Stability against breakup of charges (+3, +3, −2, −2) of masses (1, 1, 1, 1)

Four point charges move in continuous three-dimensional space, with H = Σ pᵢ²/2mᵢ + Σᵢ<ⱼ qᵢqⱼ/rᵢⱼ and ħ = 1. Particles 1 to 4 have charges +3, +3, −2, −2 and masses 1, 1, 1, 1. E is the bottom of the spectrum, at zero total momentum, with identical particles symmetric in space. Labels such as 13 name groups of particles. Is there a bound state, and by how much?

All bounds are rounded outwards (lower ones down, upper ones up). Percentages come from the printed numbers and, except the first trial function's, are rounded down.

By the HVZ theorem the continuum starts at the lowest breakup into two fragments. A trial energy proves binding only against lower bounds on those. A fragment with no attraction counts as 0, and a pair with attraction −g/r and ν = 1/mᵢ + 1/mⱼ has −g²/(2ν). Triples are bounded below by a verified local energy (Barta) or by their pairs. Upper bounds come from Gaussians or from their own breakups. Rounded outwards:
13, 14, 23, 24: g = 6, ν = 2, energy −9
123, 124: [−9.0121, −9.0000], not shown to be below its pair 13
134, 234: [−11.7818, −11.7576], at least 30% below its pair 13

The breakups, up to symmetry, are:
fragments | their charges | energy
13 + 24 | +1, +1 | −18
134 + 2 | −1, +3 | [−11.7818, −11.7576]
123 + 4 | +4, −2 | [−9.0121, −9.0000]
12 + 34 | +6, −4 | 0
The lowest is 13 + 24.

A first trial function is exp(−Σ aᵢⱼrᵢⱼ²), with a₁₃ = a₁₄ = a₂₃ = a₂₄ = 0.96 and the rest zero. Its kinetic energy is (3/2)Σaν ≈ (3/2)(4 × 0.96 × 2) ≈ 11.52. Each ⟨1/r⟩ is √(8/(πΩ)), where Ω is the pair's resistance in a network of conductances aᵢⱼ: Ω₁₂ = 1.042, Ω₁₃ = Ω₁₄ = Ω₂₃ = Ω₂₄ = 0.7813, Ω₃₄ = 1.042. The potential energy is 9 × 1.563 − 24 × 1.805 + 4 × 1.563 ≈ −23.00. The total, about −11.48, is 36% short of −18.0000.

Sums of such Gaussians, symmetrized and with every aᵢⱼ locally optimized as a random search adds terms, under a growing cap on their widths, give in ball arithmetic the upper bounds U. Margins are relative, and rounded down.
Gaussians | U | margin below −18.0000 | seconds
1 | −16.02 | −11.0% | 0.05
3 | −17.61 | −2.17% | 0.2
8 | −17.80 | −1.12% | 0.5
20 | −17.8810 | −0.662% | 1.1
60 | −17.9308 | −0.385% | 2.4
200 | −17.9813 | −0.104% | 12

The best U stays 0.019 above the fragments' upper bound, with ⟨r₃₄⟩ = 62 in the last trial state. So no binding is found, though these bounds don't exclude it. A separate splitting of H into triples gives E ≥ −19.902, so the binding energy is at most 1.91.